Binary alloy on the simple cubic lattice, with V₁, V₃ and V₄

The infinite simple cubic lattice consists of the integer points (x, y, z), with metric R² = x² + y² + z². Each site has an occupation n = 0 or 1, and H = Σ V nᵢnⱼ, counting each pair once, with couplings labelled by symmetry class. A solute atom has n = 1, and a host atom n = 0.

class | R² | example | pairs per site
1 | 1 | (0,0,0) to (1,0,0) | 3
3 | 3 | (0,0,0) to (1,1,1) | 4
4 | 4 | (0,0,0) to (2,0,0) | 3

Bound the least energy per site E₀ at each concentration θ from 0 to 1/2, for (V₁, V₃, V₄) = (20, −19, −11), (10, −1, −2), (−3, 2, 1), (20, −5, 3), (−8, 2, 3), (4, −1, 1) and (20, −4, 3).

With spatial averages θ = ⟨n⟩ and P = ⟨nᵢnⱼ⟩, the energy per site is E = 3V₁P₁ + 4V₃P₃ + 3V₄P₄. An inequality that holds in every state of a small cluster can be averaged over all the cluster's symmetry images. That makes it a linear constraint on these moments in any configuration, periodic or not. Below, a, b, c, … are the values on a cluster's sites, in order, and brackets give the classes of their pairs. Coexisting domains of two structures attain the chord between their points (θ, E). Kanamori's method proves a chord to be E₀ by writing E minus the chord as a sum of nonnegative terms.

For (20, −19, −11), E = 60P₁ − 76P₃ − 33P₄. A search of periodic cells suggests these structures, with moments (θ, P₁, P₃, P₄):
I: the pure host; (0, 0, 0, 0); E = 0
II: solute atoms only at (0,0,0), with periods (1,1,1), (1,−1,1), (−1,1,1) (4-site cell, space group Im-3m); (1/4, 0, 1/4, 1/4); E = −109/4
III: solute atoms only where y + z ≡ 0 mod 2 (2-site cell, space group P4/mmm); (1/2, 1/6, 1/2, 1/2); E = −89/2

On the pair a (0,0,0), b (1,1,1) [in class 3], L₁ = ⟨a(1−b)⟩ = θ − P₃ ≥ 0.
On (0,0,0), (2,0,0) [in class 4], L₂ = ⟨b(1−a)⟩ = θ − P₄ ≥ 0.
Chord I–II is exact, as E + 109θ = 76L₁ + 33L₂ + 60P₁ ≥ 0.
On the 5-site cluster a (0,0,0), b (1,0,0), c (0,1,0), d (0,0,1), e (1,1,1) [ab, ac, ad in class 1; bc, bd, be, cd, ce, de in a further class 2, with R² = 2; ae in 3], the integer N = 2a+b+c+d−e has ⟨N⟩ = 4θ and ⟨N²⟩ = 8θ + 12P₁ − 4P₃, so (N−1)(N−2) ≥ 0 gives L₃ = 1 − 2θ + 6P₁ − 2P₃ ≥ 0.
Chord II–III is exact, as E − (−69θ − 10) = 56L₁ + 33L₂ + 10L₃ ≥ 0.

The formation energies E + 49θ are −15 (II) and −20 (III). A linear program at fixed θ also bounds E₀, starting from the range that the one-site moment leaves each term alone (Fréchet's inequalities). The table gives its bound at the θ of II and III as larger clusters are admitted, and the worst gap there, relative to the 129/4 by which III beats a random arrangement with the same θ, which has E = −49/4.

θ | 1/4 | 1/2 | gap
each term alone (Fréchet) | −109/4 | −109/2 | 31%
plus L on ≤ 5 sites | −109/4 | −89/2 | 0

For (10, −1, −2), E = 30P₁ − 4P₃ − 6P₄. The candidates are:
I: θ = 0, E = 0
II: θ = 1/4, E = −5/2
IV: solute atoms only where x + y + z ≡ 0 mod 2 (2-site cell, rock-salt order); (1/2, 0, 0, 1/2); E = −3

Chord I–II is exact, as E + 10θ = 4L₁ + 6L₂ + 30P₁ ≥ 0.
Chord II–IV is exact, as E − (−2θ − 2) = 6L₂ + 2L₃ + 18P₁ ≥ 0.
The formation energies E − 20θ are −15/2 (II) and −13 (IV). At θ = 1/2 the linear program's bound, with Fréchet's inequalities always kept, drops from −3 to −5 without L₃. No other single L matters there.

For (−3, 2, 1), E = −9P₁ + 8P₃ + 3P₄. The candidates are:
I: θ = 0, E = 0
V: solute atoms only where z ≡ 0 mod 3 (3-site cell, space group P4/mmm); (1/3, 2/9, 0, 2/9); E = −4/3
VI: solute atoms only where z ≡ 0 mod 2 (2-site cell, space group P4/mmm); (1/2, 1/3, 0, 1/2); E = −3/2

On the tetrahedron a (1,1,0), b (1,0,0), c (0,0,0), d (0,0,1) [ab, bc, cd in 1; da in 3], one of a = b, b = c, c = d, d ≠ a must fail. Their failure rates obey 3(2θ − 2P₁) + (1 − 2θ + 2P₃) ≥ 1, or L₄ = 2θ − 3P₁ + P₃ ≥ 0.
On a (1,0,−1), b (0,−1,0), c (0,0,0), d (1,0,0), e (0,1,0), f (1,0,1), add these lines, whose means follow the arrows:
  c + d → 2θ
  −(ad + bc + cd + ce + df) → −5P₁
  ab + ae + bf + ef → 4P₃
  af + be → 2P₄
Over 2⁶ states the least sum is 0, so L₅ = 2θ − 5P₁ + 4P₃ + 2P₄ ≥ 0.
Chord I–V is exact, as E + 4θ = (1/2)L₄ + (3/2)L₅ + (3/2)P₃ ≥ 0.
On a (0,0,−1), b (1,−1,0), c (1,0,0), d (2,0,0), e (0,1,0), f (1,1,0), g (0,0,1) [bc, cd, cf, ef in 1; ac, ae, bd, ce, cg, df, eg in 2; ab, af, bg, fg in 3; ag, bf in 4; ad, be, de, dg in a further class 5, with R² = 5], N = a+b−c+d−e+2f+g has ⟨N⟩ = 4θ and ⟨N²⟩ = 10θ − 12P₁ + 12P₃ + 6P₄, so (N−1)(N−2) ≥ 0 gives L₆ = 1 − θ − 6P₁ + 6P₃ + 3P₄ ≥ 0.
Chord V–VI is exact, as E − (−θ − 1) = L₄ + L₆ + P₃ ≥ 0.
The formation energies E − 2θ are −2 (V) and −5/2 (VI). At θ = 1/2 the linear program's bound drops from −3/2 to −5/3 without L₄ and −2 without L₆. No other single L matters there.

For (20, −5, 3), E = 60P₁ − 20P₃ + 9P₄. The candidates are:
I: θ = 0, E = 0
II: θ = 1/4, E = −11/4
VII: solute atoms only where x + y − z ≡ 0 mod 3 (3-site cell, space group P-3m1); (1/3, 0, 1/12, 0); E = −5/3
VIII: solute atoms only where 2x + 2y + z ≡ 0, 1 mod 4 (4-site cell, space group I4/mmm); (1/2, 1/12, 1/4, 1/3); E = 3

On (0,0,0), (2,0,0), (1,1,1) [ac, bc in 3; ab in 4], (a+b−c)(a+b−c−1) ≥ 0 gives L₇ = θ − 2P₃ + P₄ ≥ 0.
Chord I–II is exact, as E + 11θ = 2L₁ + 9L₇ + 60P₁ ≥ 0.
On a (−1,0,0), b (0,0,0), c (1,0,0), d (0,1,0), e (0,0,1), f (0,1,1), add:
  a + c − f − 2(b + d + e) → −5θ
  4(df + ef) + 2(bd + be) + ab + bc → 14P₁
  −2(af + cf) → −4P₃
  ac → P₄
  3de + bf − (ad + ae + cd + ce) → 0, in class 2
Over 2⁶ states the least sum is −2, so L₈ = 2 − 5θ + 14P₁ − 4P₃ + P₄ ≥ 0.
On the square a (0,0,0), b (1,0,0), c (0,1,0), d (1,1,0) [ab, ac, bd, cd in 1; ad, bc in 2], N = a+b+c+d has ⟨N⟩ = 4θ and ⟨N²⟩ = 4θ + 8P₁ + 4P₂, so (N−1)(N−2) ≥ 0 gives 1 − 4θ + 4P₁ + 2P₂ ≥ 0. On a (−1,0,0), b (0,0,0), c (1,0,0), d (0,−1,1), e (0,1,1) [ab, bc in 1; bd, be in 2; ad, ae, cd, ce in 3; ac, de in 4], N = a+b+c−d−e has ⟨N⟩ = θ and ⟨N²⟩ = 5θ + 4P₁ − 8P₃ + 4P₄ − 4P₂, so N(N−1) ≥ 0 gives θ + P₁ − 2P₃ + P₄ − P₂ ≥ 0. Adding these two with weights 1 and 2 cancels P₂ and leaves L₉ = 1 − 2θ + 6P₁ − 4P₃ + 2P₄ ≥ 0.
Chord II–VII is exact, as E − (13θ − 6) = L₈ + 4L₉ + 22P₁ ≥ 0.
On (0,0,0), (1,0,0), (2,0,0) [ab, bc in 1; ac in 4], (a+b+c−1)(a+b+c−2) ≥ 0 gives L₁₀ = 1 − 3θ + 2P₁ + P₄ ≥ 0.
On a (0,0,−1), b (1,0,−1), c (0,−1,0), d (1,−1,0), e (−1,0,0), f (0,0,0), g (1,0,0), k (2,0,0), l (0,1,0), m (1,1,0), o (0,0,1), p (1,0,1), add:
  −(a + b + c + d + l + m + o + p) − 10(f + g) → −28θ
  8fg + 5(ab + af + bg + cd + cf + dg + fl + fo + gm + gp + lm + op) + 2(ef + gk) → 72P₁
  −4(ad + am + bc + bl + cp + do + lp + mo) → −32P₃
  4(ao + bp + cl + dm) − 2(eg + fk) → 12P₄
  ae + ag + bf + bk + ce + cg + df + dk + el + eo + fm + fp + gl + go + km + kp − 2(ac + al + bd + bm + co + dp + lo + mp) → 0, in class 2
  2(ap + bo + cm + dl) − (ak + be + ck + de + em + ep + kl + ko) → 0, in class 5
Over 2¹² states the least sum is −12, so L₁₁ = 3 − 7θ + 18P₁ − 8P₃ + 3P₄ ≥ 0.
Chord VII–VIII is exact, as E − (28θ − 11) = 2L₈ + (5/2)L₁₀ + (3/2)L₁₁ ≥ 0.
The formation energies E − 49θ are −15 (II), −18 (VII) and −43/2 (VIII). At θ = 1/2 the linear program's bound drops from 3 to 2 without L₁₀ and 27/10 without L₁₁. No other single L matters there.

For (−8, 2, 3), E = −24P₁ + 8P₃ + 9P₄. The candidates are:
I: θ = 0, E = 0
IX: solute atoms only where 3y + 2z ≡ 0, 1, 3, 10 mod 12 (12-site cell, space group Cmmm); (1/3, 2/9, 1/12, 1/9); E = −11/3
X: solute atoms only where z ≡ 0, 1 mod 4 (4-site cell, space group P4/mmm); (1/2, 5/12, 1/4, 1/3); E = −5

On the sites of L₁₀, (a−b+c)(a−b+c−1) ≥ 0 gives L₁₂ = θ − 2P₁ + P₄ ≥ 0.
On a (0,0,−1), b (−1,0,0), c (0,0,0), d (1,0,0), e (−1,1,0), f (0,1,0), g (1,1,0), k (0,0,1), add:
  4c + f → 5θ
  cf − (ef + fg) − 2(bc + cd) − 3(ac + ck) → −11P₁
  ae + ag + ek + gk → 4P₃
  2ak + bd + eg → 4P₄
  ab + ad + bk + dk − (af + ce + cg + fk) → 0, in class 2
Over 2⁸ states the least sum is 0, so L₁₃ = 5θ − 11P₁ + 4P₃ + 4P₄ ≥ 0.
Chord I–IX is exact, as E + 11θ = L₁₂ + 2L₁₃ ≥ 0.
On a (1,1,−1), b (0,0,0), c (1,0,0), d (2,0,0), e (0,1,0), f (1,1,0), g (2,1,0), k (0,2,0), l (1,2,0), m (2,2,0), o (1,1,1), add:
  9f − (a + o) → 7θ
  −(bc + be + cd + dg + ek + gm + kl + lm) − 2(cf + ef + fg + fl) − 3(af + fo) → −22P₁
  ab + ad + ak + am + bo + do + ko + mo → 8P₃
  2ao + bd + bk + cl + dm + eg + km → 8P₄
  ce + cg + el + gl − (bf + df + fk + fm) → 0, in class 2
Over 2¹¹ states the least sum is −1, so L₁₄ = 1 + 7θ − 22P₁ + 8P₃ + 8P₄ ≥ 0.
Chord IX–X is exact, as E − (−8θ − 1) = L₁₂ + L₁₄ ≥ 0.
The formation energies E + 7θ are −4/3 (IX) and −3/2 (X). At θ = 1/2 the linear program's bound drops from −5 to −128/25 without L₁₂ and −11/2 without L₁₄. No other single L matters there.

For (4, −1, 1), E = 12P₁ − 4P₃ + 3P₄. The candidates are:
I: θ = 0, E = 0
XI: solute atoms only at (0,0,0), (1,1,1), with periods (2,2,0), (2,0,2), (0,2,2) (16-site cell, space group Fd-3m); (1/8, 0, 1/16, 0); E = −1/4
VII: θ = 1/3, E = −1/3
VIII: θ = 1/2, E = 1

Chord I–XI is exact, as E + 2θ = 2L₇ + 12P₁ + P₄ ≥ 0.
On a (0,0,−1), b (−1,−1,0), c (0,−1,0), d (1,−1,0), e (−1,0,0), f (0,0,0), g (1,0,0), k (−1,1,0), l (0,1,0), m (1,1,0), o (0,−1,1), p (−1,0,1), r (0,0,1), s (1,0,1), t (0,1,1), add:
  a + r − f → θ
  af + bc + be + cd + cf + dg + ef + ek + fg + fl + fr + gm + kl + lm + or + pr + rs + rt → 18P₁
  −(ab + ad + ak + am + br + cp + cs + dr + eo + et + go + gt + kr + lp + ls + mr) → −16P₃
  2(cl + eg) + ar + bd + bk + dm + km + ot + ps → 11P₄
  ce + cg + el + gl − (cr + er + gr + lr) → 0, in class 2
Over 2¹⁵ states the least sum is −1, so L₁₅ = 1 + θ + 18P₁ − 16P₃ + 11P₄ ≥ 0.
On a (1,0,−1), b (0,1,−1), c (1,1,−1), d (0,0,0), e (1,0,0), f (2,0,0), g (0,1,0), k (1,1,0), l (2,1,0), m (0,2,0), o (1,2,0), p (0,0,1), r (1,0,1), s (0,1,1), t (1,1,1), u (2,1,1), v (1,2,1), add:
  2(d + r + s) + a + b + f + m + u + v − 2(k + p) → 8θ
  6(ck + kl + ko) + 4(ek + gk + kt) + 2(dp + pr + ps) + ac + ae + bc + bg + de + dg + ef + er + fl + gm + gs + lu + mo + ov + rt + st + tu + tv → 54P₁
  2kp − 2(ag + al + be + bo + cf + cm + eu + ft + gv + lv + mt + ou) − 4(cd + dt + es + gr + lr + os) → −46P₃
  6(ct + eo + gl) + 2(ar + bs + df + dm + rv + su) → 30P₄
  2(cl + co + lo) + ce + cg + el + go + lt + ot − (ak + bk + fk + km + ku + kv) − 2(dk + kr + ks) → 0, in class 2
  ap + bp + fp + mp + pu + pv − (ao + bl + cu + cv + fo + lm) → 0, in class 5
Over 2¹⁷ states the least sum is −2, so L₁₆ = 1 + 4θ + 27P₁ − 23P₃ + 15P₄ ≥ 0.
Chord XI–VII is not proved: E − (−(2/5)θ − 46/205) = (34/205)L₁₅ + (12/205)L₁₆ + (1524/205)P₁ + (61/205)P₄ ≥ 0 falls 1/41 short, at moments (7/41, 0, 3/41, 0) for which no structure was found.
Chord VII–VIII is exact, as E − (8θ − 3) = (3/2)L₁₀ + (1/2)L₁₁ ≥ 0.
The formation energies E − 11θ are −13/8 (XI), −4 (VII) and −9/2 (VIII). At θ = 1/2 the linear program's bound drops from 1 to 2/5 without L₁₀ and 9/10 without L₁₁. No other single L matters there.

For (20, −4, 3), E = 60P₁ − 16P₃ + 9P₄. The candidates are:
I: θ = 0, E = 0
XI: θ = 1/8, E = −1
II: θ = 1/4, E = −7/4
VII: θ = 1/3, E = −4/3
VIII: θ = 1/2, E = 4

Chord I–XI is exact, as E + 8θ = 8L₇ + 60P₁ + P₄ ≥ 0.
On a cluster of 18 sites, optimized weights (not listed), checked on all 2¹⁸ states, give L₁₇ = 1 + 14θ + 24P₁ − 44P₃ + 26P₄ ≥ 0.
Chord XI–II is exact, as E − (−6θ − 1/4) = (5/2)L₇ + (1/4)L₁₇ + 54P₁ ≥ 0.
Chord II–VII is exact, as E − (5θ − 3) = (8/3)L₉ + (1/3)L₁₅ + 38P₁ ≥ 0.
Chord VII–VIII is exact, as E − (32θ − 12) = 3L₈ + (9/2)L₁₀ + (1/2)L₁₁ ≥ 0.
The formation energies E − 53θ are −61/8 (XI), −15 (II), −19 (VII) and −45/2 (VIII). At θ = 1/2 the linear program's bound drops from 4 to 15/7 without L₁₀ and 39/10 without L₁₁. No other single L matters there.

The searches whose results were kept took 2 s.